Density-matrix bounds for thiirene (C₂H₂S) as the C1–C2 bond stretches, (8e, 8o)

The model geometry is planar C2v, with these bond lengths in Å: C1–C2 1.28; each C–S 1.84; C1–H1, C2–H2 1.08. Angle: H1–C1–C2 152°. From there C1–C2 is set to r = 1.2, 1.28, 1.4, 1.5, 1.7, 1.8 and 2 Å, with the other exactly given coordinates fixed. At each point H is the Coulomb Hamiltonian of 8 electrons in the 8 natural orbitals of a ¹A₁ CASSCF/cc-pVDZ solution, with 11 inner orbitals (6 a₁, 2 b₁, 3 b₂) kept full. This finite model is defined by its integrals in double precision, and its lower bounds say nothing about the continuum.

Orbitals at 1.28 Å (C2v labels; main atomic weights):
1 (a₁): σ(C–C, C–H); C 2s 49%, H 1s 25%
2 (b₂): σ(C–H); H 1s 41%, C 2p 34%
3 (a₁): σ(C1–C2); C 2p 79%, H 1s 17%
4 (b₁): π(C1–C2); C 2p 98%
5 (a₂): π*(C1–C2); C 2p 99%
6 (b₂): σ*(C–C, C–H); C 2s 49%, C 2p 26%
7 (a₁): σ*(C–H); H 1s 55%, C 2s 24%
8 (b₂): σ*(C–C, C–H); C 2p 54%, H 1s 34%

E(r) is H's lowest singlet eigenvalue, in millihartree (mEh) from −474.321 hartree. The correlation energy will mean its depth below the restricted Hartree–Fock solution of H that is reached from Φ, the closed-shell determinant of these orbitals with most weight in that state. How do the lower bounds hold up along this path, and do MP2 or coupled cluster fall below them?

Energy bounds are rounded outwards (lower ones down, upper ones up), and MP2, CCSD and CCSD(T) energies towards E. The bounds' gaps, and the percentages that follow, come from the printed numbers.

⟨H⟩ is linear in the one- and two-electron density matrices (the moments), so its minimum under conditions that every state obeys is a lower bound, here certified in interval arithmetic. The minimizing moments are called the optimum. With annihilators a, occupations n = a†a and their total N, ⟨B†B⟩ ≥ 0 for any linear combination B of monomials aa (D), a†a† (Q) or a†a (G). For aaa (T1) or a†aa (T2), the three-electron terms cancel in ⟨B†B + BB†⟩ ≥ 0. The moments are spin-invariant, and obey the sum rules ⟨X(N − 8)⟩ = ⟨XS_z⟩ = 0 for X = 1 or a†a.

Full CI gives the trial state Ψ (¹A₁), which is numerically exact, so the gaps below are the lower bounds' own slack.
r | natural occupations | weight of Φ | correlation energy | E ≤
1.2 Å | 1.98 1.98 1.98 1.94 0.06 0.02 0.02 0.01 | 0.95 | 90.8 | −84.954
1.28 Å | 1.98 1.98 1.98 1.93 0.07 0.02 0.02 0.01 | 0.94 | 97.9 | −98.299
1.4 Å | 1.98 1.98 1.97 1.89 0.11 0.03 0.02 0.02 | 0.92 | 110 | −87.562
1.5 Å | 1.98 1.98 1.96 1.86 0.14 0.04 0.02 0.02 | 0.89 | 122 | −63.656
1.7 Å | 1.98 1.98 1.94 1.73 0.27 0.07 0.02 0.02 | 0.82 | 152 | −3.615
1.8 Å | 1.98 1.98 1.91 1.63 0.37 0.09 0.02 0.02 | 0.76 | 170 | 24.973
2 Å | 1.98 1.98 1.81 1.32 0.68 0.19 0.02 0.02 | 0.58 | 218 | 69.249

Lower bounds, with each gap as a share of the correlation energy:
r | DQ | DQG | DQG+T1 | DQG+T1+T2
1.2 Å | −674 (649%) | −95.54 (12%) | −87.28 (2.6%) | −85.176 (0.24%)
1.28 Å | −804 (721%) | −109.74 (12%) | −100.87 (2.6%) | −98.568 (0.27%)
1.4 Å | −1052 (877%) | −100.43 (12%) | −90.62 (2.8%) | −87.938 (0.34%)
1.5 Å | −1224 (951%) | −77.88 (12%) | −67.21 (2.9%) | −64.158 (0.41%)
1.7 Å | −1477 (969%) | −20.62 (11%) | −7.97 (2.9%) | −4.444 (0.55%)
1.8 Å | −1569 (938%) | 7.18 (10%) | 20.52 (2.6%) | 24.015 (0.56%)
2 Å | −1705 (814%) | 52.41 (7.7%) | 65.69 (1.6%) | 68.518 (0.34%)
mean seconds | 0.05 | 0.1 | 0.2 | 1.4

Next is the DQG optimum, uncertified. An eigenvalue is the least value of a condition's mean square over B with coefficients of norm 1 (– if above −10⁻⁵).
r | DQG gap | largest difference from Ψ's occupations | T1 eigenvalue | T2 eigenvalue | gap closed by T1
1.2 Å | 10.586 | 0.0095 | −0.0044 | −0.0069 | 78%
1.28 Å | 11.441 | 0.012 | −0.0047 | −0.0077 | 78%
1.4 Å | 12.868 | 0.015 | −0.0057 | −0.0093 | 76%
1.5 Å | 14.224 | 0.018 | −0.0068 | −0.011 | 75%
1.7 Å | 17.005 | 0.015 | −0.011 | −0.018 | 74%
1.8 Å | 17.793 | 0.0090 | −0.014 | −0.022 | 75%
2 Å | 16.839 | 0.026 | −0.020 | −0.030 | 79%

At 1.28 Å, Ψ has the leading weights |22220000⟩ 0.936, |22202000⟩ 0.028, |12211100⟩ 0.0052 (digits are occupations of that point's natural orbitals, in order). The DQG optimum violates T1, for example on orbitals 1 [σ(C–C, C–H)], 3 [σ(C1–C2)], 7 [σ*(C–H)] and 8 [σ*(C–C, C–H)]. Take B₁ = a₈↑a₇↑a₁↑ and B₂ = a₈↑a₇↑a₃↑ (braces are anticommutators).
rounded mean of | Ψ | DQG
{B₁†, B₁} = n₁↑n₇↑n₈↑ + (1−n₁↑)(1−n₇↑)(1−n₈↑) = 1 − n₁↑ − n₇↑ − n₈↑ + n₁↑n₇↑ + n₁↑n₈↑ + n₇↑n₈↑ | 0.0059 | 0.0064
{B₂†, B₂} = n₃↑n₇↑n₈↑ + (1−n₃↑)(1−n₇↑)(1−n₈↑) | 0.0036 | 0.0006
{B₁†, B₂} = [n₇↑n₈↑ − (1−n₇↑)(1−n₈↑)]a†₁↑a₃↑ = −(1 − n₇↑ − n₈↑)a†₁↑a₃↑ | −0.0027 | −0.0041
In the last column the cross term's size exceeds the Cauchy–Schwarz limit √(0.0064×0.0006) = 0.0020. For B = B₁ + 2B₂, ⟨B†B + BB†⟩ = 0.0064 + 4×0.0006 − 4×0.0041 = −0.0076, against 0.0095 in Ψ. Alone, this 2×2 block gives E ≥ −109.67, closing 0.6% of the gap.

That optimum also violates T2, for example on orbitals 4 [π(C1–C2)], 5 [π*(C1–C2)] and 6 [σ*(C–C, C–H)]. Take B₁ = a†₅↓a₆↑a₄↑ and B₂ = a†₆↓a₅↑a₄↑.
rounded mean of | Ψ | DQG
{B₁†, B₁} = n₄↑(1−n₅↓)n₆↑ + (1−n₄↑)n₅↓(1−n₆↑) = n₅↓ − n₄↑n₅↓ + n₄↑n₆↑ − n₅↓n₆↑ | 0.0356 | 0.0357
{B₂†, B₂} = n₄↑n₅↑(1−n₆↓) + (1−n₄↑)(1−n₅↑)n₆↓ | 0.0018 | 0.0000
{B₁†, B₂} = −[n₄↑ + (1−n₄↑)]a†₆↑a†₆↓a₅↓a₅↑ = −a†₆↑a†₆↓a₅↓a₅↑ | −0.0043 | −0.0057
In the last column B₂ has a mean square of about zero, which by Cauchy–Schwarz leaves no room for such a cross term. For B = B₁ + 4B₂, ⟨B†B + BB†⟩ = 0.0357 + 16×0.0000 − 8×0.0057 = −0.0099, against 0.0300 in Ψ. Alone, this 2×2 block gives E ≥ −109.71, closing 0.3% of the gap.

At 1.8 Å, where the DQG gap is largest in mEh, Ψ has the leading weights |22220000⟩ 0.763, |22202000⟩ 0.155, |22111100⟩ 0.030. The DQG optimum violates T2, for example on orbitals 3 [σ(C1–C2)] and 4 [mixed π]. For B = a†₃↓a₄↑a₃↑, {B†, B} = n₃↑(1−n₃↓)n₄↑ + (1−n₃↑)n₃↓(1−n₄↑) = n₃↓ − n₃↑n₃↓ + n₃↑n₄↑ − n₃↓n₄↑ has the mean 0.002 in Ψ, but −0.002 in that optimum. Alone, this inequality gives E ≥ 7.35, closing 1.0% of the gap.

That optimum also violates T1, for example on orbitals 2 [σ(C–H)], 3 [σ(C1–C2)], 4 [mixed π], 5 [π*(C1–C2)] and 6 [σ*(C1–C2)]. Take B₁ = a₄↑a₃↑a₂↑ and B₂ = a₆↑a₅↑a₃↑.
rounded mean of | Ψ | DQG
{B₁†, B₁} = n₂↑n₃↑n₄↑ + (1−n₂↑)(1−n₃↑)(1−n₄↑) = 1 − n₂↑ − n₃↑ − n₄↑ + n₂↑n₃↑ + n₂↑n₄↑ + n₃↑n₄↑ | 0.7714 | 0.7729
{B₂†, B₂} = n₃↑n₅↑n₆↑ + (1−n₃↑)(1−n₅↑)(1−n₆↑) | 0.0011 | −0.0007
{B₁†, B₂} = −[n₃↑ + (1−n₃↑)]a†₂↑a†₄↑a₆↑a₅↑ = −a†₂↑a†₄↑a₆↑a₅↑ | 0.0160 | 0.0384
The last column's −0.0007 for B₂ is already impossible, and the cross term makes it worse. For B = B₁ − 12B₂, ⟨B†B + BB†⟩ = 0.7729 − 144×0.0007 − 24×0.0384 = −0.2495, against 0.5458 in Ψ. Alone, this 2×2 block gives E ≥ 7.30, closing 0.7% of the gap.

At 2 Å, Ψ has the leading weights |22220000⟩ 0.581, |22202000⟩ 0.276, |22111100⟩ 0.055. The DQG optimum violates T2, for example on orbitals 3 [σ(C1–C2)], 4 [mixed π], 5 [π*(C1–C2)] and 6 [σ*(C1–C2)]. Take B₁ = a†₃↓a₆↓a₄↑ and B₂ = a†₃↓a₅↓a₃↑.
rounded mean of | Ψ | DQG
{B₁†, B₁} = (1−n₃↓)n₄↑n₆↓ + n₃↓(1−n₄↑)(1−n₆↓) = n₃↓ − n₃↓n₄↑ − n₃↓n₆↓ + n₄↑n₆↓ | 0.324 | 0.336
{B₂†, B₂} = n₃↑(1−n₃↓)n₅↓ + (1−n₃↑)n₃↓(1−n₅↓) | 0.038 | 0.012
{B₁†, B₂} = [(1−n₃↓) + n₃↓]a†₄↑a†₆↓a₅↓a₃↑ = a†₄↑a†₆↓a₅↓a₃↑ | −0.095 | −0.084
In the last column the cross term's size exceeds the Cauchy–Schwarz limit √(0.336×0.012) = 0.063. For B = B₁ + 3B₂, ⟨B†B + BB†⟩ = 0.336 + 9×0.012 − 6×0.084 = −0.060, against 0.096 in Ψ. Alone, this 2×2 block, the better of two tried, gives E ≥ 52.80, closing 2.3% of the gap.

MP2, CCSD (iterated from the CISD amplitudes) and CCSD(T) are floating-point values for the same H, on the restricted Hartree–Fock solution that Φ relaxes to. A value below a lower bound is marked with the first rung that shows it. A ? means that the printed bounds do not decide. Unmarked values lie above E.
r | HOMO–LUMO gap (hartree) | MP2 | CCSD | CCSD(T)
1.2 Å | 0.76 | −63.2 | −84.56 | −84.74
1.28 Å | 0.69 | −75.0 | −97.78 | −98.00
1.4 Å | 0.59 | −61.5 | −86.77 | −87.06
1.5 Å | 0.52 | −35.0 | −62.52 | −62.88
1.7 Å | 0.40 | 31.5 | −1.5 | −1.97
1.8 Å | 0.36 | 64.5 | 27.5 | 26.90
2 Å | 0.28 | 122.3 | 68.85 ? | 68.02 < DQG+T1+T2
CCSD(T) is below this H's exact energy at 2 Å, by at least 68.518 − 68.02 = 0.498 mEh (0.23% of the correlation energy).

One point's lower bound and another's upper bound enclose E(2 Å) − E(1.28 Å), which the trial energies put at 167.548.
conditions | at least | at most | width over that
DQG | 52.41 − (−98.299) = 150.709 | 69.249 − (−109.74) = 178.989 | 17%
DQG+T1 | 65.69 − (−98.299) = 163.989 | 69.249 − (−100.87) = 170.119 | 3.7%
DQG+T1+T2 | 68.518 − (−98.299) = 166.817 | 69.249 − (−98.568) = 167.817 | 0.60%
DQG+T1 proves that 1.28 Å is the lowest of these points in this orbital space, whereas DQG cannot rule out 1.4 Å.